Bounds on LiH₃⁴⁺ (centred triangle, R = 2.5 bohr) carried over from other molecules

Two electrons move in the continuum around fixed nuclei: H(1), H(2) and H(3) form an equilateral triangle, at a distance R from Li at its centre, where R = 2.5. In atomic units Ĥ = h₁ + h₂ + 1/r₁₂, with h = −∇²/2 − 3/r_Li − 1/r_H(1) − 1/r_H(2) − 1/r_H(3). Energies omit the nuclear repulsion, 3·3/2.5 + 3·1/4.33 ≈ 4.293. The point group is D3h, with Li at (0, 0, 0), H(1) at (2.50, 0, 0), H(2) at (−1.25, 2.17, 0) and H(3) at (−1.25, −2.17, 0). How well do certified results for other charges and sizes bound the energy E of its lowest singlet and triplet, with no new integral?

Bounds are rounded outwards (lower ones down, upper ones up), with L/κ and its weighted sum rounded down and the cost of missing charge up. Percentages come from the printed numbers.

Let another molecule have the certified lower bound L, and fit on some of these centres when enlarged κ times. Scaling gives κT − ΣZ/r + 1/r₁₂ ≥ L/κ with its charges Z, where T is the kinetic energy. Averaging over equivalent placings shares those charges out. From a library of solved molecules of comparable charge and size, a linear program picks some, with weights w that use no more repulsion than Ĥ has (Σw ≤ 1), and leave a share t = 1 − Σwκ ≥ 0 of T. If charges totalling z are missing once w is rounded down, they and tT are bounded like a hydrogenic atom, which costs z²/t for singlets and 5z²/(8t) for triplets. Then E is at least Σ wL/κ less that cost. Each row names a molecule, its charges and the centres that it is put on, and κ is the first two centres' distance here over that in the molecule (rounded up if irrational).

singlets of diatomics | L | κ | Z at Li | Z at H(1) | L/κ | w
Li₂⁴⁺ (3, 3) on Li, H(1) | −11.539 | 2.5/2 = 1.25 | 3 | 1 | −9.232 | 0.4
Li₂⁴⁺ (3, 3) on Li, H(1) | −10.670 | 2.5/3 = 5/6 | 3 | 1 | −12.804 | 0.6
weighted sum |  | 1 | 3 | 1 | −11.3752 | 1

No charge is missing, so E ≥ −11.3752.

singlets of up to three centres | L | κ | Z at Li | Z at H(1) | L/κ | w
LiHe₂⁵⁺ (2, 3, 2) on H(1), Li, H(2) | −11.325 | 2.5/2 = 1.25 | 3 | 4/3 | −9.060 | 6/13
LiHe³⁺ (3, 2) on Li, H(1) | −8.620 | 2.5/3 = 5/6 | 3 | 2/3 | −10.344 | 3/13
BeLi⁵⁺ (4, 3) on Li, H(1) | −16.063 | 2.5/2.5 = 1 | 4 | 1 | −16.063 | 3/13
weighted sum |  | 1 | 3 | 1 | −10.2755 | 12/13

No charge is missing, so E ≥ −10.2755.

singlets of up to four centres | L | κ | Z at Li | Z at H(1) | L/κ | w
BeHeH⁵⁺ (2, 4, 1) on H(1), Li, H(2) | −16.662 | 2.5/2 = 1.25 | 4 | 1 | −13.330 | 1/3
HeH₃³⁺ (2, 1, 1, 1) on Li, H(1), H(2), H(3) | −4.910 | 2.5/3 = 5/6 | 2 | 1 | −5.892 | 0.5
BeH₃⁵⁺ (4, 1, 1, 1) on Li, H(1), H(2), H(3) | −16.056 | 2.5/2.5 = 1 | 4 | 1 | −16.056 | 1/6
weighted sum |  | 1 | 3 | 1 | −10.0654 | 1

No charge is missing, so E ≥ −10.0654. From above, the library's best singlet trial function for this shape, that of BH₃⁶⁺ (5, 1, 1, 1) on Li, H(1), H(2), H(3), with κ = 2, has T ≤ 22.027, 1/r₁₂ ≤ 2.815 and Σ1/r ≥ 9.373 at Li and 1.601 at H(1)/H(2)/H(3), so E ≤ 22.027/2² + (2.815 − 3·9.373 − 3·1.601)/2 ≤ −9.546.

triplets of diatomics | L | κ | Z at Li | Z at H(1) | L/κ | w
LiHe³⁺ (3, 2) on Li, H(1) | −7.841 | 2.5/3 = 5/6 | 3 | 2/3 | −9.410 | 0.387
Li₂⁴⁺ (3, 3) on Li, H(1) | −10.670 | 2.5/3 = 5/6 | 3 | 1 | −12.804 | 0.301
BeLi⁵⁺ (4, 3) on Li, H(1) | −15.518 | 2.5/2 = 1.25 | 4 | 1 | −12.415 | 0.232
Be₂⁶⁺ (4, 4) on H(1), H(2) | −18.805 | 4.330127/2.5 ≈ 1.73206 | 0 | 8/3 | −10.858 | 0.077
weighted sum |  | 149505293/150000000 | 2.992 | 2989/3000 | −11.2121 | 0.997

With z = 0.008 + 3·11/3000 and t = 494707/150000000, E ≥ −11.2121 − 0.0685 = −11.2806.

triplets of up to three centres | L | κ | Z at Li | Z at H(1) | L/κ | w
LiHe₂⁵⁺ (2, 3, 2) on H(1), Li, H(2) | −10.146 | 2.5/2 = 1.25 | 3 | 4/3 | −8.117 | 0.6
BeHe⁴⁺ (4, 2) on Li, H(1) | −11.689 | 2.5/3 = 5/6 | 4 | 2/3 | −14.027 | 0.3
weighted sum |  | 1 | 3 | 1 | −9.0783 | 0.9

No charge is missing, so E ≥ −9.0783.

triplets of up to four centres | L | κ | Z at Li | Z at H(1) | L/κ | w
BeH₂⁴⁺ (1, 4, 1) on H(1), Li, H(2) | −11.473 | 2.5/2 = 1.25 | 4 | 2/3 | −9.179 | 0.1
BHe₂⁷⁺ (2, 5, 2) on H(1), Li, H(2) | −20.864 | 2.5/1.5 = 5/3 | 5 | 4/3 | −12.519 | 0.1
HeH₃³⁺ (2, 1, 1, 1) on Li, H(1), H(2), H(3) | −4.235 | 2.5/3 = 5/6 | 2 | 1 | −5.082 | 0.55
BeH₃⁵⁺ (4, 1, 1, 1) on Li, H(1), H(2), H(3) | −11.735 | 2.5/2.5 = 1 | 4 | 1 | −11.735 | 0.25
weighted sum |  | 1 | 3 | 1 | −7.8987 | 1

No charge is missing, so E ≥ −7.8987. From above, the library's best triplet trial function for this shape, that of BH₃⁶⁺ (5, 1, 1, 1) on Li, H(1), H(2), H(3), with κ = 2, has T ≤ 15.054, 1/r₁₂ ≤ 1.043 and Σ1/r ≥ 6.103 at Li and 1.666 at H(1)/H(2)/H(3), so E ≤ 15.054/2² + (1.043 − 3·6.103 − 3·1.666)/2 ≤ −7.368.

Solving this system directly shows the losses. In brackets is each bound's distance from the direct upper bound, relative to the ionization energy (the ion's ground energy, from a separate trial function, less this level's upper bound: −5.700 + 9.680 = 3.980 for ¹A₁′, −5.700 + 7.553 = 1.853 for ³A₁′):

spin | direct enclosure | direct, without electron repulsion | carried lower bounds | carried upper bound
singlet | [−9.68076378, −9.68075885] | −11.420 (44%) | −11.3752 (43%), −10.2755 (15%), −10.0654 (9.7%) | −9.546 (3.4%)
triplet | [−7.553661, −7.553541] | −8.128 (31%) | −11.2806 (201%), −9.0783 (82%), −7.8987 (19%) | −7.368 (10%)

The carried bounds alone put the triplet at least 1.6473 above the singlet.